3-state Potts model on the Shastry–Sutherland lattice, with J₁, J₂, J₃ and J₅

The infinite Shastry–Sutherland lattice has sites (1,−2), (−2,−1), (2,1), (−1,2), repeated with periods (6,0) and (0,6), with metric R² = x² + y². Each site has one of 3 colours s, and H = Σ J δ(sᵢ, sⱼ), counting each pair once, with couplings labelled by symmetry class.

class | R² | example | pairs per site
1 | 8 | (4,−1) to (2,1) | 1/2
2 | 10 | (2,1) to (−1,2) | 2
3 | 20 | (−2,−1) to (2,1) | 1
5 | 34 | (1,−2) to (−4,1) | 2

Bound the ground-state energy per site, E₀, for (J₁, J₂, J₃, J₅) = (−5, 3, 1, −2), (12, 8, 6, −11), (4, 3, −1, −1), (10, −3, −3, 1), (2, 1, 1, 1) and (5, −2, −1, 2).

With spatial averages P = ⟨δ(sᵢ, sⱼ)⟩, the energy per site is E = (1/2)J₁P₁ + 2J₂P₂ + J₃P₃ + 2J₅P₅. An inequality that holds in every state of a small cluster can be averaged over all the cluster's symmetry images. That makes it a linear constraint on these moments in any configuration, periodic or not. Below, a, b, c, … are the values on a cluster's sites, in order, and brackets give the classes of their pairs. Each step adds a constraint that the last optimum violates, and minimizes E again. The steps were picked from a wider search, with the final certificate known.

For (−5, 3, 1, −2), E = −(5/2)P₁ + 6P₂ + P₃ − 4P₅. Term by term, E ≥ −13/2 at the moments (P₁, P₂, P₃, P₅) = (1, 0, 0, 1).
On the triangle a (4,−1), b (2,1), c (−1,2) [ab in class 1; bc in 2; ac in 5], weights −1, 1, 1 give ⟨Σ N²⟩ = 3 − 2P₁ + 2P₂ − 2P₅ ≥ 1, or L₁ = 1 − P₁ + P₂ − P₅ ≥ 0. Here N is the total weight of the sites of one colour, and 3 integers with a given sum have the least Σ N² when as equal as possible. It was −1 at the last optimum; now linear programming gives E ≥ −4 at (0, 0, 0, 1).
On the triangle a (4,−1), b (−1,2), c (1,4) [bc in 1; ab, ac in 5], weights −1, 1, 1 give ⟨Σ N²⟩ = 3 + 2P₁ − 4P₅ ≥ 1, or L₂ = 1 + P₁ − 2P₅ ≥ 0. It was −1; now E ≥ −7/2 at (1/3, 0, 0, 2/3).
On the square a (1,−2), b (−2,−1), c (2,1), d (−1,2) [ab, ac, bd, cd in 2; ad, bc in 3], unit weights give ⟨Σ N²⟩ = 4 + 8P₂ + 4P₃ ≥ 4+1+1, or L₃ = −1 + 4P₂ + 2P₃ ≥ 0. It was −1; now E ≥ −3 at (1/3, 0, 1/2, 2/3).
On a (4,−1), b (2,1), c (−1,2), d (1,4) [ab, cd in 1; bc, bd in 2; ac, ad in 5], weights −1, 1, 1, 1 give ⟨Σ N²⟩ = 4 + 4P₂ − 4P₅ ≥ 1+1, or L₄ = 1 + 2P₂ − 2P₅ ≥ 0. It was −1/3; now E ≥ −11/4 at (1/2, 0, 1/2, 1/2).
The certificate is E + 11/4 = (5/2)L₁ + (1/2)L₃ + (3/4)L₄, in which no term is negative. From above, a search of periodic cells suggests colour 1 where x − y ≡ 0, 1, 8 mod 9; colour 2 for 2, 3, 4; otherwise colour 3 (12-site cell). Per cell 3 of 6, 0 of 24, 6 of 12 and 12 of 24 pairs are alike, which matches the optimum, so E₀ = −11/4.
Relative to the ordering energy (a uniformly random configuration’s energy minus this one’s), 1/6 + 11/4 = 35/12, the gap went 129%, 43%, 26%, 8.6%, 0, and dropping one constraint reopens it to 43% (L₁), 17% (L₃) or 8.6% (L₄). For general couplings the multipliers are −J₁/2 on L₁, J₃/2 on L₃, (J₁ − 4J₅)/4 on L₄ and 2J₂ − 2J₃ + 2J₅ on P₂. Varying J₂ alone, the proof holds for J₂ ≥ 3.

For (12, 8, 6, −11), E = 6P₁ + 16P₂ + 6P₃ − 22P₅. With L₁ to L₄, E ≥ −19/2 at (1/2, 1/4, 0, 3/4).
On (1,−2), (−4,1), (1,4) [ab, bc in 5; ac in a further class 6, with R² = 36], weights 1, −1, 1 give ⟨Σ N²⟩ = 3 − 4P₅ + 2P₆ ≥ 1, or 1 − 2P₅ + P₆ ≥ 0. On a (1,−2), b (−2,−1), c (−4,1), d (2,1) [bc in 1; ab, ad in 2; bd in 3; ac in 5; cd in 6], weights 1, 1, −1, 1 give ⟨Σ N²⟩ = 4 − 2P₁ + 4P₂ + 2P₃ − 2P₅ − 2P₆ ≥ 1+1, or 1 − P₁ + 2P₂ + P₃ − P₅ − P₆ ≥ 0. Adding these two cancels P₆ and leaves L₅ = 2 − P₁ + 2P₂ + P₃ − 3P₅ ≥ 0. It was −1/4; now E ≥ −46/5 at (2/5, 1/5, 1/10, 7/10).
On a (1,−2), b (−2,−1), c (−4,1), d (2,1), e (−1,2), f (1,4), with [ab] for δ(a, b), add these lines, whose means follow the arrows:
  [bc] − [ef] → 0, in class 1
  [ab] + [ad] + [be] + [ce] + [de] + [df] → 6P₂
  [ae] + [bd] → 2P₃
  −([ac] + [bf]) − 3[cf] → −5P₅
  [af] − [cd] → 0, in class 6
Over 3⁶ states the least sum is −2, so L₆ = 2 + 6P₂ + 2P₃ − 5P₅ ≥ 0. It was −1/10; now E ≥ −9 at (1/3, 1/6, 1/6, 2/3).
The certificate is E + 9 = 6L₂ + L₃ + 2L₆. Take colour 1 where y ≡ 1, 4, 11, 16, 23, 26 mod 27; colour 2 for 2, 7, 14, 17, 19, 22; otherwise colour 3 (36-site cell). Per cell 6 of 18, 12 of 72, 6 of 36 and 48 of 72 pairs are alike, which matches the optimum, so E₀ = −9.
Relative to the ordering energy, 2 + 9 = 11, the gap went 4.5%, 1.8%, 0, and dropping one constraint reopens it to 45% (L₂), 6.1% (L₃) or 1.8% (L₆). The simpler choice of colour 1 where y ≡ 4, 11 mod 12; colour 2 for 2, 7; otherwise colour 3 (8-site cell) has moments (1/4, 1/8, 1/4, 5/8), so the certificate's nonzero term is L₆ = 1/8, and it lies 2·(1/8) = 1/4 above the lower bound.

For (4, 3, −1, −1), E = 2P₁ + 6P₂ − P₃ − 2P₅. With L₁ to L₆, E ≥ −2 at (0, 0, 1, 1/2).
On (−2,−1), (2,1), (1,4) [bc in 2; ab in 3; ac in 5], weights −1, 1, 1 give ⟨Σ N²⟩ = 3 + 2P₂ − 2P₃ − 2P₅ ≥ 1, or L₇ = 1 + P₂ − P₃ − P₅ ≥ 0. It was −1/2; now E ≥ −3/2 at (0, 0, 1/2, 1/2).
The certificate is E + 3/2 = (1/2)L₂ + L₇ + (3/2)P₁ + 5P₂. Take colour 1 where y ≡ 1, 5 mod 9; colour 2 for 2, 7; otherwise colour 3 (12-site cell). Per cell 0 of 6, 0 of 24, 6 of 12 and 12 of 24 pairs are alike, which matches the optimum, so E₀ = −3/2.
Relative to the ordering energy, 5/3 + 3/2 = 19/6, the gap went 16%, 0, and dropping one constraint reopens it to 16% (L₇). Dropping just L₂ costs nothing. As P₃ = 1/2 + (1/2)L₂ − L₇ − (1/2)P₁ + P₂, any configuration within ε of E₀ has 1/2 − ε ≤ P₃ ≤ 1/2 + ε.

For (10, −3, −3, 1), E = 5P₁ − 6P₂ − 3P₃ + 2P₅. With L₁ to L₇, E ≥ −9 at (0, 1, 1, 0).
On (2,1), (−1,2), (1,4) [bc in 1; ab, ac in 2], weights −1, 1, 1 give ⟨Σ N²⟩ = 3 + 2P₁ − 4P₂ ≥ 1, or L₈ = 1 + P₁ − 2P₂ ≥ 0. It was −1; now E ≥ −6 at (0, 1/2, 1, 0).
On the sites of L₇, weights 1, −1, 1 give ⟨Σ N²⟩ = 3 − 2P₂ − 2P₃ + 2P₅ ≥ 1, or L₉ = 1 − P₂ − P₃ + P₅ ≥ 0. It was −1/2; now E ≥ −5 at (0, 1/2, 1, 1/2).
The certificate is E + 5 = 2L₈ + 2L₉ + 3P₁ + (1 − P₃). Take colour 1 where 3x + y ≡ 1, 11 mod 12; otherwise colour 2 (8-site cell). Per cell 0 of 4, 8 of 16, 8 of 8 and 8 of 16 pairs are alike, which matches the optimum, so E₀ = −5.
Relative to the ordering energy, −2/3 + 5 = 13/3, the gap went 92%, 23%, 0, and dropping one constraint reopens it to 35% (L₈) or 23% (L₉). For general couplings the multipliers are −J₂ − J₅ on L₈, 2J₅ on L₉, (J₁ + 2J₂ + 2J₅)/2 on P₁ and −J₃ − 2J₅ on (1 − P₃). Varying J₂ alone, the proof holds for −6 ≤ J₂ ≤ −1. Below −6 the structure is beaten by colour 1 everywhere, with moments (1, 1, 1, 1). Above −1 it is beaten by colour 1 at (5,2), (1,4); colour 2 at (−2,−1), (2,1); otherwise colour 3, with periods (6,6), (6,−6) (8-site cell), with moments (0, 1/4, 1, 1/4).

For (2, 1, 1, 1), E = P₁ + 2P₂ + P₃ + 2P₅. With L₁ to L₉, E ≥ 1/2 at (0, 0, 1/2, 0).
On the sites of L₄, unit weights give ⟨Σ N²⟩ = 4 + 4P₁ + 4P₂ + 4P₅ ≥ 4+1+1, or L₁₀ = −1 + 2P₁ + 2P₂ + 2P₅ ≥ 0. It was −1; now E ≥ 3/4 at (1/4, 1/4, 0, 0).
On a (−1,−4), b (5,−4), c (1,−2), d (7,−2), e (4,−1), f (2,1), g (−1,2), k (5,2), l (1,4), m (7,4), add:
  8[ef] + 4([ac] + [km]) − 2([bd] + [gl]) → 12P₁
  2([be] + [ce] + [cf] + [de] + [ek] + [fg] + [fk] + [fl]) → 16P₂
  3([bc] + [cg] + [dk] + [kl]) → 12P₃
  5([ae] + [af] + [em] + [fm]) + 4([bf] + [df] + [eg] + [el]) → 36P₅
  2([ab] + [ag] + [dm] + [lm]) − 2([bk] + [cd] + [cl] + [gk]) → 0, in class 6
Over 3¹⁰ states the least sum is 8, so L₁₁ = −2 + 3P₁ + 4P₂ + 3P₃ + 9P₅ ≥ 0. It was −1/4; now E ≥ 19/24 at (5/24, 1/4, 0, 1/24).
On the sites of L₁₁, add:
  4[ef] + 2([ac] + [km]) − ([bd] + [gl]) → 6P₁
  [be] + [ce] + [cf] + [de] + [ek] + [fg] + [fk] + [fl] → 8P₂
  2([bc] + [cg] + [dk] + [kl]) → 8P₃
  2([ae] + [af] + [bf] + [df] + [eg] + [el] + [em] + [fm]) → 16P₅
  [ab] + [ag] + [dm] + [lm] − ([bk] + [cd] + [cl] + [gk]) → 0, in class 6
Over 3¹⁰ states the least sum is 4, so L₁₂ = −2 + 3P₁ + 4P₂ + 4P₃ + 8P₅ ≥ 0. It was −1/24; now E ≥ 27/34 at (4/17, 4/17, 1/34, 1/34).
The certificate is E − 27/34 = (7/34)L₃ + (4/17)L₁₀ + (2/17)L₁₁ + (1/17)L₁₂. Take colour 1 at (1,−14), (1,−8), (1,−2), (1,4), (1,10), (1,16); colour 2 at (4,−13), (2,1), (8,1), (14,1), (−7,2), (−1,2), (5,2), (−8,5), (−2,5); otherwise colour 3, with periods (6,6), (18,−18) (24-site cell). Per cell 2 of 12, 12 of 48, 0 of 24 and 4 of 48 pairs are alike, and the moments are (1/6, 1/4, 0, 1/12), so 27/34 ≤ E₀ ≤ 5/6. The gap, (2/17)·(1/4) + (1/17)·(1/6) = 2/51, comes from L₁₁ = 1/4 and L₁₂ = 1/6. The search did not close it.
Relative to the ordering energy, 2 − 5/6 = 7/6, the gap went 29%, 7.1%, 3.6%, 3.4%, and dropping one constraint widens it to 20% (L₃), 19% (L₁₀), 4.1% (L₁₁) or 3.6% (L₁₂). The simpler choice of colour 1 where y ≡ 2, 8, 14, 20 mod 24; colour 2 for 1, 4, 10, 11, 17, 19; otherwise colour 3 (16-site cell) has moments (1/4, 3/16, 1/8, 1/16), so the certificate's nonzero terms are L₁₁ = 7/16 and L₁₂ = 1/2, and it lies (2/17)·(7/16) + (1/17)·(1/2) = 11/136 above the lower bound.

For (5, −2, −1, 2), E = (5/2)P₁ − 4P₂ − P₃ + 4P₅. With L₁ to L₁₂, E ≥ −5/2 at (0, 1/2, 1/2, 0).
On a (1,−2), b (−2,−1), c (−4,1), d (2,1), e (1,4) [bc in 1; ab, ad, de in 2; bd in 3; ac, be, ce in 5; ae, cd in 6], weights 1, 1, 2, −1, 2 give ⟨Σ N²⟩ = 11 + 4P₁ − 4P₂ − 2P₃ + 16P₅ ≥ 4+4+1, or L₁₃ = 1 + 2P₁ − 2P₂ − P₃ + 8P₅ ≥ 0. It was −1/2; now E ≥ −16/7 at (0, 1/2, 4/7, 1/14).
On a (−1,−4), b (−2,−1), c (4,−1), d (−4,1), e (2,1), f (1,4), add:
  2([bd] + [ce]) → 4P₁
  −2([ab] + [ef]) → −4P₂
  −2[be] → −2P₃
  3([ae] + [bf]) + 2([ac] + [df]) → 10P₅
  2[cd] − 2[af] → 0, in a further class 8, with R² = 68
Over 3⁶ states the least sum is −2, so L₁₄ = 1 + 2P₁ − 2P₂ − P₃ + 5P₅ ≥ 0. It was −3/14; now E ≥ −13/6 at (1/3, 2/3, 1/3, 0).
On a (−4,−5), b (−1,−4), c (5,−4), d (1,−2), e (−2,−1), f (4,−1), g (−4,1), k (2,1), l (−1,2), m (−5,4), o (1,4), p (4,5), add:
  4([bd] + [eg] + [fk] + [lo]) → 16P₁
  [ab] + [cf] + [gm] + [op] − 3([de] + [dk] + [el] + [kl]) − 5([be] + [df] + [gl] + [ko]) → −28P₂
  −([ae] + [cd] + [kp] + [lm]) − 4([dl] + [ek]) → −12P₃
  4([bf] + [bg] + [bk] + [dg] + [eo] + [fl] + [fo] + [go]) + 2([ad] + [ck] + [em] + [lp]) → 40P₅
  [ag] + [bc] + [fp] + [mo] − ([bl] + [do] + [ef] + [gk]) → 0, in class 6
Over 3¹² states the least sum is −16, so L₁₅ = 4 + 4P₁ − 7P₂ − 3P₃ + 10P₅ ≥ 0. It was −1/3; now E ≥ −21/10 at (0, 1/2, 1/2, 1/10).
The certificate is E + 21/10 = (9/10)L₈ + (2/5)L₁₄ + (1/5)L₁₅. Take colour 1 where x + 4y ≡ 0, 1, 2, 3, 8, 14, 15, 16, 22 mod 27; colour 2 for 5, 6, 7, 13, 18, 19, 20, 21, 26; otherwise colour 3 (36-site cell). Per cell 0 of 18, 36 of 72, 15 of 36 and 6 of 72 pairs are alike, and the moments are (0, 1/2, 5/12, 1/12), so −21/10 ≤ E₀ ≤ −25/12. The gap, (1/5)·(1/12) = 1/60, comes from L₁₅ = 1/12. The search did not close it.
Relative to the ordering energy, 1/2 + 25/12 = 31/12, the gap went 16%, 7.8%, 3.2%, 0.65%, and dropping one constraint widens it to 28% (L₈), 2.3% (L₁₄) or 3.2% (L₁₅). The simpler choice of colour 1 where y ≡ 1, 2 mod 9; colour 2 for 7, 8; otherwise colour 3 (12-site cell) has moments (0, 1/2, 0, 0), so the certificate's nonzero term is L₁₅ = 1/2, and it lies (1/5)·(1/2) = 1/10 above the lower bound.

The searches whose results were kept took 1 s.